A ladder of bounds on the lowest ¹Σ⁺, ³Σ⁺ and ³Π levels of two electrons on charges 5/4 and 3/4 at R = 4 bohr

Two electrons move in the continuum around fixed point charges: X(1) and X(2) are a distance R apart, where R = 4. In atomic units Ĥ = h₁ + h₂ + 1/r₁₂, with h = −∇²/2 − (5/4)/r_X(1) − (3/4)/r_X(2). Energies omit the Coulomb energy among the centres, (15/16)/4 = 0.234375. The point group is C∞v, of whose rotations about the z axis only multiples of 45° are used to sort the states. In each of the sectors ¹Σ⁺ (totally symmetric), ³Σ⁺ and ³Π (transforming like x), the levels are E₀ ≤ E₁ ≤ …, with each multiplet counted once. Enclose E₀.

Bounds are rounded outwards (lower ones and ρ down, upper ones up). Percentage gaps come from the printed numbers.

The simplest bound unites the centres. With the hydrogen-like g_A = −∇²/2 − 2/r_A, h = (5/8)g_X(1) + (3/8)g_X(2), so dropping the repulsion and filling each g's shells gives at least −4 for singlets (1s²) and −2.5 for triplets (1s 2s). The states of h below −0.103 are counted by the eigenvalues above 1 of its Birman–Schwinger kernel. Expanding that in 1300 Sturmians, with a bound on the rest, shows that eigenvalue number 30 is at most 0.971, so there are only 29: 9×σ + 6×π + 3×δ + φ. Gaussian orbitals |i⟩ approximate those, and 2×σ + 2×π more allow for correlation. Bounds on their residuals prove h ≥ Σ eᵢ|i⟩⟨i| − 0.103(1 − P), where P projects on all 35. These are the main ones used below, with their radius about the centre of charge, their mean inverse distance from each kind of centre (which shows where they sit) and their e:

orbital | √⟨r²⟩ | ⟨1/r_X(1)⟩ | ⟨1/r_X(2)⟩ | e
1σ | 1.98 | 1.24 | 0.26 | −0.9721
2σ | 2.97 | 0.31 | 0.77 | −0.5846
1π | 3.82 | 0.34 | 0.25 | −0.3618
3σ | 5.13 | 0.34 | 0.17 | −0.3141
4σ | 4.2 | 0.33 | 0.35 | −0.2831
5σ | 6.8 | 0.18 | 0.25 | −0.2312
2π | 5.6 | 0.22 | 0.24 | −0.2288
3π | 8.3 | 0.17 | 0.14 | −0.1791
4π | 9.1 | 0.13 | 0.14 | −0.1296

¹Σ⁺ has 11·12/2 (σ⊗σ) + 8·9/2 (π⊗π) + 3·4/2 (δ⊗δ) + 1·2/2 (φ⊗φ) = 109 configurations. ³Σ⁺ has 11·10/2 (σ⊗σ) + 8·7/2 (π⊗π) + 3·2/2 (δ⊗δ) = 86 configurations. ³Π has 11·8 (σ⊗π) + 8·3 (π⊗δ) + 3·1 (δ⊗φ) = 115 configurations. Without repulsion a configuration has its bare energy, the sum of its e. A state with an electron outside P is only known to lie above −0.9721 − 0.103 = −1.0751, a ceiling on every bound from these orbitals. Bazley's projection restores part of the repulsion: by Cauchy–Schwarz, 1/r₁₂ is at least the operator that is (Q r₁₂ Q)⁻¹ on a set Q of configurations and 0 elsewhere, so that replacement lowers every level.

Alone in Q, a configuration is lifted by 1/⟨r₁₂⟩, which is less than its true ⟨1/r₁₂⟩, while the others stay at their bare energies. The lowest few are:

sector | configuration | bare | ⟨r₁₂⟩ | bare + 1/⟨r₁₂⟩ | ⟨1/r₁₂⟩
¹Σ⁺ | (1σ)² | −0.9721 − 0.9721 = −1.9442 | 1.780 | −1.38 | 0.772
¹Σ⁺ | 1σ 2σ | −0.9721 − 0.5846 = −1.5567 | 3.947 | −1.30 | 0.321
¹Σ⁺ | 1σ 3σ | −0.9721 − 0.3141 = −1.2862 | 4.337 | −1.06 | 0.323
¹Σ⁺ | 1σ 4σ | −0.9721 − 0.2831 = −1.2552 | 4.364 | −1.03 | 0.327
³Σ⁺ | 1σ 2σ | −0.9721 − 0.5846 = −1.5567 | 4.155 | −1.32 | 0.269
³Σ⁺ | 1σ 3σ | −0.9721 − 0.3141 = −1.2862 | 4.460 | −1.06 | 0.267
³Σ⁺ | 1σ 4σ | −0.9721 − 0.2831 = −1.2552 | 4.509 | −1.03 | 0.275
³Σ⁺ | 1σ 5σ | −0.9721 − 0.2312 = −1.2033 | 7.151 | −1.06 | 0.165
³Π | 1σ 1π | −0.9721 − 0.3618 = −1.3339 | 3.951 | −1.08 | 0.301
³Π | 1σ 2π | −0.9721 − 0.2288 = −1.2009 | 5.723 | −1.03 | 0.211
³Π | 1σ 3π | −0.9721 − 0.1791 = −1.1512 | 7.826 | −1.02 | 0.160
³Π | 1σ 4π | −0.9721 − 0.1296 = −1.1017 | 8.863 | −0.99 | 0.132

With Q made of all configurations of the lowest orbitals (15 s in all), each sector's first two levels are bounded as follows:

orbitals | size of Q in ¹Σ⁺ | E₀ ≥ | E₁ ≥ | size of Q in ³Σ⁺ | E₀ ≥ | E₁ ≥ | size of Q in ³Π | E₀ ≥ | E₁ ≥
1 | 1 | −1.5567 | −1.3825 | 0 | −1.5567 | −1.2862 | 0 | −1.3339 | −1.2009
2 | 3 | −1.4005 | −1.2862 | 1 | −1.3161 | −1.2862 | 0 | −1.3339 | −1.2009
4 | 4 | −1.3990 | −1.2862 | 1 | −1.3161 | −1.2862 | 2 | −1.2009 | −1.1512
5 | 7 | −1.3951 | −1.2650 | 3 | −1.3148 | −1.2552 | 3 | −1.2009 | −1.1512
7 | 16 | −1.3942 | −1.2625 | 10 | −1.3115 | −1.1315 | 5 | −1.2009 | −1.1512
13 | 22 | −1.3934 | −1.2619 | 13 | −1.3112 | −1.1315 | 18 | −1.1017 | −1.0988
18 | 47 | −1.3921 | −1.2610 | 34 | −1.3105 | −1.0991 | 36 | −1.0988 | −1.0919
29 | 73 | −1.3917 | −1.2602 | 54 | −1.3101 | −1.0789 | 75 | −1.0917 | ceiling
31 | 94 | −1.3826 | −1.2528 | 73 | −1.3077 | −1.0785 | 87 | −1.0913 | ceiling
35 | 109 | −1.3771 | −1.2483 | 86 | −1.3070 | −1.0779 | 115 | −1.0899 | ceiling

For a normalized ψ of K symmetrized correlated Gaussians, λ = ⟨Ĥ⟩ is an upper bound and r = (Ĥ − λ)ψ is the residual. If λ < ρ ≤ E₁, then (Ĥ − E₀)(Ĥ − ρ) ≥ 0, which gives Temple's E₀ ≥ λ − ‖r‖²/(ρ − λ). Even with half its kinetic energy, h is certified to stay above −1.86. So with T the electrons' kinetic energy and any s > 0, Ĥ + c ≥ (T + s)/2 for c = 3.72 + s/2. Dividing the product by Ĥ + c discounts the residual's short wavelengths, and gives the weighted bound E₀ ≥ λ − μ(ρ + c)/(ρ − λ) for a certified μ ≥ 2⟨r|(T + s)⁻¹|r⟩. Both norms are rounded up far enough to cover the rounding of λ.

¹Σ⁺ has ρ = −1.249, s = 1 and c = 4.22:

K | λ | ‖r‖² | μ | Temple's bound | weighted bound | seconds
4 | −1.325 | 0.621 | 0.0502 | −9.50 | −3.288 | 0.2
8 | −1.349 | 0.458 | 0.0210 | −5.93 | −1.973 | 0.3
16 | −1.359 | 0.284 | 0.00429 | −3.95 | −1.475 | 0.7
32 | −1.3607 | 0.130 | 0.000594 | −2.53 | −1.3765 | 1.5
64 | −1.36102 | 0.0484 | 5.17×10⁻⁵ | −1.794 | −1.36240 | 3.5
128 | −1.3610396 | 0.0163 | 3.43×10⁻⁶ | −1.507 | −1.3611306 | 11
256 | −1.3610407 | 0.00898 | 4.39×10⁻⁷ | −1.4412 | −1.3610524 | 36

In the last row ρ − λ = 0.1120407, so the weighted bound subtracts 4.39×10⁻⁷·2.971/0.1120407 ≤ 0.0000117.

³Σ⁺ has ρ = −1.078, s = 1 and c = 4.22:

K | λ | ‖r‖² | μ | Temple's bound | weighted bound | seconds
4 | −1.285 | 0.597 | 0.0289 | −4.17 | −1.724 | 0.2
8 | −1.2981 | 0.403 | 0.00947 | −3.13 | −1.4333 | 0.5
16 | −1.3022 | 0.228 | 0.00194 | −2.32 | −1.3294 | 0.9
32 | −1.30313 | 0.103 | 0.000247 | −1.761 | −1.30658 | 2.1
64 | −1.303226 | 0.0386 | 2.12×10⁻⁵ | −1.475 | −1.303522 | 5.1
128 | −1.3032352 | 0.0134 | 1.61×10⁻⁶ | −1.3628 | −1.3032577 | 13
256 | −1.30323576 | 0.00741 | 2.66×10⁻⁷ | −1.3362 | −1.30323948 | 38

In the last row ρ − λ = 0.22523576, so the weighted bound subtracts 2.66×10⁻⁷·3.142/0.22523576 ≤ 0.00000372.

³Π has ρ = −1.076, s = 1 and c = 4.22 (its Gaussians also reach ³Φ, which Bazley's bound puts above −1.0751):

K | λ | ‖r‖² | μ | Temple's bound | weighted bound | seconds
4 | −1.077 | 0.494 | 0.0162 | −495.1 | −52.010 | 0.3
8 | −1.0847 | 0.224 | 0.00459 | −26.9 | −2.7435 | 0.6
16 | −1.0874 | 0.139 | 0.00118 | −13.3 | −1.4129 | 1.4
32 | −1.0880 | 0.0858 | 0.000201 | −8.24 | −1.1407 | 3.0
64 | −1.08815 | 0.0359 | 3.41×10⁻⁵ | −4.05 | −1.09698 | 7.0
128 | −1.08816 | 0.0144 | 5.65×10⁻⁶ | −2.28 | −1.08963 | 18
256 | −1.088163 | 0.0138 | 3.55×10⁻⁶ | −2.23 | −1.089081 | 40

In the last row ρ − λ = 0.012163, so the weighted bound subtracts 3.55×10⁻⁶·3.144/0.012163 ≤ 0.000918.

Here are the lower bounds together. In brackets is each one's gap to the best upper bound, relative to the ionization energy (the ion's ground energy, from a separate trial function, less this level's upper bound: −0.972 + 1.361 = 0.389 for ¹Σ⁺, −0.972 + 1.303 = 0.331 for ³Σ⁺, −0.972 + 1.088 = 0.116 for ³Π).

method | ¹Σ⁺ | ³Σ⁺ | ³Π
united centres | −4 (678%) | −2.5 (362%) | −2.5 (1217%)
bare | −1.9442 (150%) | −1.5567 (77%) | −1.3339 (212%)
Bazley, one configuration | −1.5567 (50%) | −1.3161 (3.9%) | −1.2009 (97%)
Bazley, 35 orbitals | −1.3771 (4.1%) | −1.3070 (1.1%) | −1.0899 (1.5%)
Temple | −1.4412 (21%) | −1.3362 (10%) | −2.23 (984%)
weighted | −1.3610524 (0.0030%) | −1.30323948 (0.0011%) | −1.089081 (0.79%)
E₀ ∈ | [−1.3610524, −1.3610407] | [−1.30323948, −1.30323576] | [−1.089081, −1.088163]

³Σ⁺ − ¹Σ⁺ is in [0.05780122, 0.05781664], and the first row whose bound on ³Σ⁺ proves that order is "Bazley, one configuration". ³Π − ¹Σ⁺ is in [0.2719597, 0.2728894], and the first row whose bound on ³Π proves that order is "bare". Adding at most 0.235 for the centres puts ¹Σ⁺ below −1.126, at least 0.063 below separated centres with one 1s electron on a charge 5/4 and one 1s electron on a charge 3/4 (−25/32 − 9/32 = −1.0625). Adding at most 0.235 for the centres puts ³Σ⁺ below −1.068, at least 0.005 below separated centres with one 1s electron on a charge 5/4 and one 1s electron on a charge 3/4. The lowest triplet is ³Σ⁺, as the same methods give ³Π ≥ −1.089081 and at least −1.0751 in every other sector. The last trial functions have these means, which are not bounds (Σ runs over the electrons, and equivalent centres are averaged):

state | kinetic energy | r₁₂ | 1/r₁₂ | Σ1/r_X(1) | Σ1/r_X(2)
¹Σ⁺ | 0.962 | 3.53 | 0.370 | 1.677 | 0.795
³Σ⁺ | 1.104 | 4.62 | 0.238 | 1.502 | 1.024
³Π | 0.860 | 6.26 | 0.189 | 1.422 | 0.478